Gap at charge neutrality of a Dirac cone in a rectangular superlattice with plane group pm

In the infinite plane, H = σ·p + U + mσz with p = −i∇ and

U = −0.1 C₁ + 0.1 C₂ − 0.1 C₃
m = 0.3
C₁ = cos y
C₂ = sin y
C₃ = cos x cos y

The coordinates are the phases of the reciprocal basis vectors b₁ and b₂, the second anticlockwise of the first, and energies are in units of ħ|b₁| times the cone's velocity. Reciprocal vectors G = (h, j) have integer entries, and |G|² = h² + 0.5j². Number the bands in order as …, −1, 1, …, continuing from the bare cones. Bound Δ = min E₁(k) − max E₋₁(k). Γ is the point k = 0.

Bounds, including those on ‖W‖ and |k| below, are rounded outwards (lower ones down, upper ones up). Percentages and bounds on Δ come from the printed numbers.

Subdivision bounds the two entries of W = U + mσz: 0.07 ≤ 0.3 − 0.1 C₁ + 0.1 C₂ − 0.1 C₃ ≤ 0.53 and −0.53 ≤ −0.3 − 0.1 C₁ + 0.1 C₂ − 0.1 C₃ ≤ −0.07. So ‖W‖ ≤ 0.53.

H has no lowest level, so a truncated matrix A gives no bound by itself. In the window |E| < 0.7, and for |k| ≤ 0.613, an omitted wave keeps a margin d = |G| − 0.613 − 0.53 − 0.7. If every d is positive, the omitted block of H − E has an inverse between ±1/d, even while W is being switched on. So by the Schur complement, with N states kept, bands −1 and 1 lie between levels N/2 and N/2 + 1 of A − R and the same levels of A + R, where R = Σ W|p⟩⟨p|W/d over the omitted states. A bound counts only if it falls inside the window. Where a coarse search puts the edges:

states | least d | E₋₁ at (0, 0), in A | certified | E₁ at (0, 0), in A | certified
22 | (√3 − 0.613) − 1.23 ≈ −0.11 | −0.2873 | no bound | 0.2873 | no bound
46 | (√5.5 − 0.613) − 1.23 ≈ 0.50 | −0.28723 | [−0.28723, −0.28722] | 0.28723 | [0.28722, 0.28723]

In A, E₋₁ is too low with 22 states, and E₁ is too high with 22 states. The lattice's symmetries, with the spin turned to match and time reversed for each reflection, leave 1/2 of the zone, a quadrilateral with corners X = (1/2, 0), X′ = (−1/2, 0), S = (1/2, 1/2) and S′ = (−1/2, 1/2).

k | bare cones | E₋₁ | E₁
(0, 0) | 0, 0 | [−0.288, −0.287] | [0.287, 0.288]
(0, 1/2) | −0.35, 0.35 | [−0.413, −0.412] | [0.412, 0.413]
X | −0.50, 0.50 | [−0.555, −0.553] | [0.553, 0.555]
S | −0.61, 0.61 | [−0.605, −0.603] | [0.603, 0.605]

A is affine in k. On a triangle, the top Ritz value of A + R in the centre's states up to band −1 is convex, and so greatest at a corner. Six triangles give E₋₁ ≤ −0.273:

corners | top Ritz value there
(−1/4, 1/8), X′, S′ | −0.370, −0.532, −0.577
(0, 1/4), (−1/4, 1/8), S′ | −0.273, −0.369, −0.557
(0, 1/4), S, S′ | −0.323, −0.383, −0.382
(1/4, 1/8), S, (0, 1/4) | −0.370, −0.558, −0.273
X, X′, (0, 1/4) | −0.275, −0.275, −0.314
X, S, (1/4, 1/8) | −0.532, −0.577, −0.370

For E₁, add to A − R a large multiple of the projector on the centre's states up to band −1. By its rank, the least eigenvalue is still at most the level that bounds E₁. That is concave, and so least at a corner. Six triangles give E₁ ≥ 0.270:

corners | least eigenvalue there
(−1/4, 1/8), X′, S′ | 0.370, 0.532, 0.576
(0, 1/4), (−1/4, 1/8), S′ | 0.272, 0.369, 0.556
(0, 1/4), S, S′ | 0.323, 0.377, 0.378
(1/4, 1/8), S, (0, 1/4) | 0.369, 0.556, 0.272
X, X′, (0, 1/4) | 0.270, 0.270, 0.314
X, S, (1/4, 1/8) | 0.532, 0.576, 0.370

Conversely, E₋₁ ≥ −0.287229 at Γ and E₁ ≤ 0.287229 there too, so Δ ≤ 0.574458. The slack is the distance to that, as a share of its size. Now bisect the worst cell repeatedly, each half keeping its parent's bound if that is better.

triangles | max E₋₁ ≤ | min E₁ ≥ | Δ ≥ | slack | time
6 + 6 | −0.273 | 0.270 | 0.543 | 5.5% | 68 ms
24 + 24 | −0.276 | 0.276 | 0.552 | 3.9% | 0.3 s
100 + 100 | −0.287219 | 0.287219 | 0.574438 | 0.0035% | 1.3 s

So 0.574438 ≤ Δ ≤ 0.574458. Discarding the cells whose bounds rule them out puts the maximum within 0.0042 of Γ and the minimum within 0.0042 of Γ, up to symmetry.